A moment bootstrap for the Hubbard model on the chain at n = 1

Spin-½ electrons move on an infinite one-dimensional lattice. The bonds are j–(j+1). Each site has two bonds.

  H = −Σ_bonds t T_ij + Σ_sites (U/2) q_i²,

with T_ij = Σ_σ (c†_iσ c_jσ + h.c.) and q_i = n_i − 1. Here t = 1 and U = 4. There is n = 1 electron per site, and e is the ground-state energy per site. Which families of operators raise the lower bound on e most?

Bounds on e are rounded outwards (lower ones down, upper ones up). Gaps and percentages come from the rounded bounds.

For any operators O_a, the matrix ⟨O_a† O_b⟩ is positive semidefinite. The expectation values (moments) of a ground state averaged over the symmetries of H, particle–hole included, obey this. So the least energy of all symmetric moments that do, and that have the given density, is a lower bound, which a sum of squares certifies. The equation of motion
  [c_1↑, H] = −[c_0↑ + c_2↑] + 4(n_1↓ − ½) c_1↑
suggests which O to try.

Positive density matrices on single bonds, kept throughout, give e ≥ −1.2361. At that optimum the amplitudes g = ⟨c†_i↑ c_j↑⟩ around a site have Σg² = 2 × 0.447² ≈ 0.400, above Pauli's limit ⟨n↑⟩(1 − ⟨n↑⟩) = 0.500 × 0.500 ≈ 0.250. Operators are taken from windows: those of radius 0 to 10, counted in bonds, around the sites 0 1 2 3 4 5 6 7 hold 8, 10, 12, 14, …, 26 and 28 sites. Taking as O every c_i and c†_i in the largest window gives −1.0460. That optimum has Σg² = 2 × 0.31898² ≈ 0.203. The site is empty, spin up, spin down or doubly occupied with probabilities 0.0575, 0.4425, 0.4425 and 0.0575, for which Cauchy–Schwarz allows 0.4425(√0.0575 + √0.0575)² ≈ 0.102, so no state has these moments. Adding b_iσ = (2n_i,−σ − 1)c_iσ gives −0.6777. With windows of radius 0, 1, 2, 3, 5, 8 and 10 this bound is −0.6802, −0.6783, −0.6779, −0.6777, −0.6777, −0.6777 and −0.6777.

Upper bounds come from trial states. Uncorrelated sites, filled at random so as to minimize just the on-site terms, have energy 0. A Hartree–Fock state in a doubled cell (local spins up to 0.38, hardly any net spin) gives e ≤ −0.4691. Matrix-product states of bond dimension 16, 40 and 100 give e ≤ −0.5720, −0.5735 and −0.5737. A gap is the distance from a lower bound to −0.5737, relative to the energy 0.5737 gained over the uncorrelated sites.

Each round now tries every remaining family and keeps the best. One-site operators fill the window of radius 7, and the others that of radius 6, which has 19 bonds. Here a pair i, j is a bond; l is two bonds from i; S is the spin. Adjoints and all spin components are included. The 4-site ρ is the density matrix of the sites 0 1 2 3. A ground state also has ⟨[H, O]⟩ = 0, which is tried for number-conserving O of low degree whose equation needs no new moments. Each entry is the rise of the rounded lower bound, in percent of the distance 0.1040 from −0.6777 to the upper bound, and 0 stands for anything under 0.05.
family | new moments at first | round 1 | round 2 | round 3 | round 4 | round 5 | round 6
{n_i, n_i², S_i, c†_i c_j} | 150 | 0 | 0 | 0 | 0.1 | 0 | 0
{c_i c_i, c_i c_j} | 56 | 0 | 0 | 0 | 0 | 0 | 0
q_i c_j | 72 | 15.0 | 0.5 | 1.0 | 0.9 | 1.3 | 4.0
S_i c_j | 98 | 56.3 | kept | kept | kept | kept | kept
c†_i c_j c_j | 72 | 6.8 | 0.4 | 1.9 | 1.5 | 1.8 | kept
S_i S_j | 53 | 0 | 0 | 0 | 0 | 0 | 0
S_i b_j | 98 | 30.9 | 9.8 | kept | kept | kept | kept
q_i c_l | 72 | 3.9 | 1.9 | 2.0 | 0.7 | 0.4 | 0.3
S_i c_l | 99 | 25.4 | 5.9 | 7.2 | kept | kept | kept
4-site ρ | 252 | 55.0 | 9.4 | 4.5 | 5.7 | kept | kept
⟨[H, O]⟩ = 0 | 0 | no equations | no equations | no equations | no equations | 0 | 0
Once c†_i c_j c_j is in, the gain from q_i c_j grows from 1.3% to 4.0%. Once S_i b_j is in, the gain from c†_i c_j c_j grows from 0.4% to 1.9%. Most of what 4-site ρ offered in round 1 is also supplied by S_i c_j. Most of what S_i b_j offered in round 1 is also supplied by S_i c_j.

In the ladder each row adds to those above it. The last columns are some uncertified means at one optimum. Sums and limits use their unrounded values.
added | moments | largest matrix | seconds for this solve alone | lower bound | gap | q_i² | T_ij | S_i·S_j | Σg² | its Cauchy–Schwarz limit
bonds only | 7 | 4 | <0.1 | −1.2361 | 115% | 0.276 | 1.789 | −0.543 | 0.400 | 0.200
c_i | 20 | 28 | <0.1 | −1.0460 | 82% | 0.115 | 1.276 | −0.664 | 0.203 | 0.102
b_i | 46 | 56 | <0.1 | −0.6777 | 18% | 0.179 | 1.035 | −0.499 | 0.134 | 0.147
S_i c_j | 144 | 94 | 0.2 | −0.6191 | 7.9% | 0.199 | 1.017 | −0.337 | 0.129 | 0.159
S_i b_j | 309 | 132 | 0.7 | −0.6089 | 6.1% | 0.205 | 1.019 | −0.344 | 0.130 | 0.163
S_i c_l | 535 | 168 | 2 | −0.6014 | 4.8% | 0.204 | 1.009 | −0.345 | 0.127 | 0.162
4-site ρ | 755 | 168 | 2 | −0.5955 | 3.8% | 0.202 | 1.000 | −0.341 | 0.125 | 0.161
c†_i c_j c_j | 915 | 206 | 4 | −0.5936 | 3.5% | 0.202 | 0.998 | −0.341 | 0.124 | 0.161
q_i c_j | 1107 | 244 | 5 | −0.5894 | 2.7% | 0.201 | 0.991 | −0.333 | 0.123 | 0.160
all the others at once | 1612 | 280 | 9 | −0.5854 | 2.0% | 0.204 | 0.993 | −0.323 | 0.123 | 0.162
A spin with two neighbours has Σ_j S_i·S_j ≥ −1. In the row 'b_i', a site holds a spin with probability 0.821, which allows −0.821, yet the sum is −0.997. The later rows respect this to 0.01.

From the bound −0.5894 after round 6, leaving out S_i c_j costs 0.0101; c_i costs 0.0077; 4-site ρ costs 0.0071; b_i costs 0.0069; S_i b_j costs 0.0057; c†_i c_j c_j costs 0.0047; q_i c_j costs 0.0042; S_i c_l costs 0.0023.

The gap 0.0117 of the best bound splits among the terms of H by the difference of their uncertified means:
term | coefficient per site | mean in the bound | in the best trial state | part of the gap
q_i² | 2 | 0.20363 | 0.20047 | −0.0063
T_ij | −1 | 0.99255 | 0.97466 | 0.0179
These approximate parts add up to 0.0116.

Result: −0.5854 ≤ e ≤ −0.5737, a gap of 2.0%. The best mean-field energy found, −0.4691, is too high by 0.1046 to 0.1163.